Charge transfer with three strictly correlated electrons on 6 sites of a square lattice

A finite lattice model has three electrons, at most one per site. The sites are A (0,0), B (0,1), C (1,1), D (2,1), E (3,1), F (4,1):

  A
  B C D E F

The Coulomb pair energy 120/r is rounded to w = 120, 85, 60, 54, 40, 38, 30, 29 at squared distances r² = 1, 2, 4, 5, 9, 10, 16, 17. For 0 ≤ x ≤ 0.9 the mean occupations are ρ = A 0.4, B 0.7, C 0.6, D 0.9 − x, E 0.4, F x. A plan is a mixture of configurations (lists of occupied sites) with these means, and V(x) is the least mean repulsion of any plan.

The pair energies are
    B   C   D   E   F
A 120  85  54  38  29
B     120  60  40  30
C         120  60  40
D             120  60
E                 120

Lower bounds. For a potential u on the sites, let c be the least of repulsion minus summed u over the 20 configurations. Averaging over a plan gives V(x) ≥ c + Σ u_i ρ_i(x), a line of slope u_F − u_D. Each u below is optimal at the stated x, and a configuration that attains c is in brackets.
1. At x = 0, u = (84, 125, 150, 150, 70, 0) has c = 234 − 359 = −125 (ABD) and Σuρ = 374.1 − 150x, so V ≥ 249.1 − 150x.
2. At x = 0.9, u = (19, 55, 40, 0, 40, 11) has c = 198 − 114 = 84 (ABE) and Σuρ = 86.1 + 11x, so V ≥ 170.1 + 11x.
3. Lines 1 and 2 cross at x ≈ 0.49, where u = (84, 121, 146, 106, 30, 0) has c = 234 − 311 = −77 (ABD) and Σuρ = 313.3 − 106x, so V ≥ 236.3 − 106x.
4. Lines 1 and 3 cross at x ≈ 0.29, where u = (84, 121, 146, 146, 70, 0) has c = 234 − 351 = −117 (ABD) and Σuρ = 365.3 − 146x, so V ≥ 248.3 − 146x.
5. Lines 2 and 3 cross at x ≈ 0.57, where u = (84, 121, 106, 66, 30, 0) has c = 234 − 271 = −37 (ABD) and Σuρ = 253.3 − 66x, so V ≥ 216.3 − 66x.

Upper bounds. At both ends, and wherever the highest line changes, a plan attains it:
x = 0: 0.3 ACD + 0.3 BDE + 0.2 BCD + 0.1 ABD + 0.1 BCE costs 0.3·259 + 0.3·220 + 0.2·300 + 0.1·234 + 0.1·220 = 249.1.
Lines 1 and 4, x = 0.8/4 = 0.2: 0.3 ACD + 0.3 BCE + 0.2 BDF + 0.1 ABD + 0.1 BDE costs 0.3·259 + 0.3·220 + 0.2·150 + 0.1·234 + 0.1·220 = 219.1.
Lines 4 and 3, x = 12/40 = 0.3: 0.3 BCE + 0.3 BDF + 0.2 ACD + 0.1 ABD + 0.1 ACE costs 0.3·220 + 0.3·150 + 0.2·259 + 0.1·234 + 0.1·183 = 204.5.
Lines 3 and 5, x = 20/40 = 0.5: 0.3 ACE + 0.3 BDF + 0.2 BCF + 0.1 ABD + 0.1 BCE costs 0.3·183 + 0.3·150 + 0.2·190 + 0.1·234 + 0.1·220 = 183.3.
Lines 5 and 2, x = 46.2/77 = 0.6: 0.3 ACE + 0.3 BCF + 0.3 BDF + 0.1 ABE costs 0.3·183 + 0.3·190 + 0.3·150 + 0.1·198 = 176.7.
x = 0.9: 0.3 ACF + 0.3 BCF + 0.3 BEF + 0.1 ABE costs 0.3·154 + 0.3·190 + 0.3·190 + 0.1·198 = 180.
Mixing neighbouring plans attains it in between, so V is exact throughout. Its greatest sag below its end-to-end chord is 27.41, and relative to that the largest gap was 32% with 2 lines and 9.6% with 3 or 4.

At a kink two potentials are optimal, so their difference stops a combination of counts n from fluctuating:
x | slope | in every optimal plan
0.2 | −150 → −146 | n(AEF) = 1
0.3 | −146 → −106 | n(DE) = 1
0.5 | −106 → −66 | n(CD) = 1
0.6 | −66 → 11 | 77n(F) + 76n(E) + n(A) = 77, and also n(AF) = 1
For any bias b between −66 and 11, V(x) − bx is least at x = 0.6.